Completing the square for Li₂H₄⁹⁺ as a crossed double fork

Nucleus 1 (charge 3) is at (0,0,0.25); nucleus 2 (charge 3) is at (0,0,−0.25); nuclei 3,4 (charge 1) are at height z = 0.85, 0.25 from the z axis, at azimuths 0° and 180°; nuclei 5,6 (charge 1) are at height z = −0.85, 0.25 from the z axis, at azimuths 90° and 270°. They are held fixed. An electron in ℝ³, at distances r₁, …, r₆ from them, has H = −½Δ − 3/r₁ − 3/r₂ − 1/r₃ − 1/r₄ − 1/r₅ − 1/r₆ in atomic units. We bound its ground energy E from below by an inequality that holds point by point.

Bounds are rounded outwards (lower ones down, upper ones up), and the proved floor on W also leaves a small margin. Gaps, and the percentages of them closed, come from the printed numbers.

For any real vector field F, ‖∇ψ + Fψ‖² ≥ 0 shows that E is at least the infimum of W = V + ½div F − ½|F|², V being H's potential. With unit vectors uᵢ pointing away from the nuclei, div uᵢ = 2/rᵢ. So F = 3u₁ + 3u₂ + u₃ + u₄ + u₅ + u₆ cancels V exactly, but reaches |F| = 10 far away and proves only E ≥ −50.

The point group D₂d makes the sites within {1,2} and {3–6} equivalent. The distances are
site | to 1 | to 2 | to 3 | to 4 | to 5 | to 6
1 | 0 | 0.5 | 0.65 | 0.65 | 1.13 | 1.13
3 | 0.65 | 1.13 | 0 | 0.5 | 1.74 | 1.74

Keep those cusps but let F = Σ fᵢuᵢ weaken with tᵢ = rᵢ/(rᵢ + 0.8). Then V + ½div F = Σ [(fᵢ − Zᵢ)/rᵢ + ½uᵢ·∇fᵢ], Zᵢ being the charges. Tuning the coefficients, and then searching among round ones nearby, gives
f₁ = 3 − 2.5t₁ + 2.5t₁² + 11.5t₁t₂ + 4t₁(t₅+t₆),
f₃ = 1 − 4.5t₃ − 6.5t₃² + 0.5t₃t₁ − 0.5t₃t₂ − t₃t₄ + 0.5t₃(t₅+t₆),
and the others by symmetry. Far away every t is 1, so Σ fᵢ = 2×22.5 + 4×(−10) = 5 and W = −12.5. At some nearer points, in floating point, with W from the two rounded columns before it:
point | all tᵢ | all fᵢ | V + ½div F | ½F² | W
centroid | 0.24 0.24 0.53 0.53 0.53 0.53 | 4.20 4.20 −3.16 −3.16 −3.16 −3.16 | −13.766 | 0.000 | −13.766
midway 3–4 | 0.43 0.58 0.24 0.24 0.68 0.68 | 7.58 6.35 −0.35 −0.35 −5.35 −5.35 | −9.159 | 5.592 | −14.751
midway 1–3 | 0.29 0.50 0.29 0.38 0.64 0.64 | 5.64 5.38 −0.80 −1.51 −4.68 −4.68 | −9.500 | 5.404 | −14.904
midway 1–5 | 0.41 0.14 0.60 0.60 0.41 0.45 | 4.51 4.06 −4.02 −4.02 −1.97 −2.36 | −9.731 | 6.551 | −16.282
midway 3–5 | 0.28 0.28 0.52 0.54 0.52 0.54 | 4.55 4.55 −3.11 −3.32 −3.11 −3.32 | −11.751 | 3.804 | −15.555
At a nucleus W stays finite, but can depend on the direction of approach: −16.28 ± 0.16 at 1 and −14.03 ± 1.58 at 3. The lowest value that a search finds is −16.588, at the distances 0.23, 0.56, 0.68, 0.68, 1.1, 1.2 from the nuclei. Points prove nothing between them, so interval arithmetic covers space, up to symmetry, with about 300000 boxes, and proves W ≥ −16.6 in all of them and beyond. Hence E ≥ −16.6.

W is concave in the coefficients, so tuning them is a convex problem. The proved floors below come from unrounded coefficients, tuned with a penalty on their size and a margin far away to spare boxes; the last column is the optimum without those, on sample points and uncertified. If ten million boxes give no proof, the penalty is raised, and the table counts only the last try. Gaps are measured from the top of −15.923 ≤ E ≤ −15.907, which 17 Sturmian shells give in 2.3 s.
terms in fᵢ | coefficients | E ≥ | gap/(−E) | boxes | time | optimum
tᵢ | 2 | −21.3 | 34% | 7000 | 0.5 s | −21.2
up to tᵢ² | 4 | −18 | 13% | 60000 | 0.7 s | −17.9
up to tᵢ⁴ | 8 | −17.4 | 9.4% | 300000 | 0.7 s | −17.4
up to tᵢ², tᵢtⱼ | 11 | −16.24 | 2.1% | 1000000 | 4.8 s | −16.22
up to tᵢ³, tᵢtⱼ | 13 | −16.06 | 0.96% | 3000000 | 13 s | −16.05
up to tᵢ⁴, tᵢtⱼ, tᵢ²tⱼ, tᵢtⱼ² | 29 | −16.011 | 0.65% | 5000000 | 21 s | −15.932

From the optimum −17.9, two more powers of tᵢ close 25% of the gap, and the products tᵢtⱼ instead close 84%. Leaving out one product and its symmetric partners lowers the optimum −16.22 to −16.61 for t₁t₂ (0.5 apart), −16.48 for t₁t₅ (1.13 apart) and −16.29 for t₁t₃ (0.65 apart), but widens the fourth row's optimal gap by under a fifth for t₃t₄ (0.5 apart) or t₃t₅ (1.74 apart).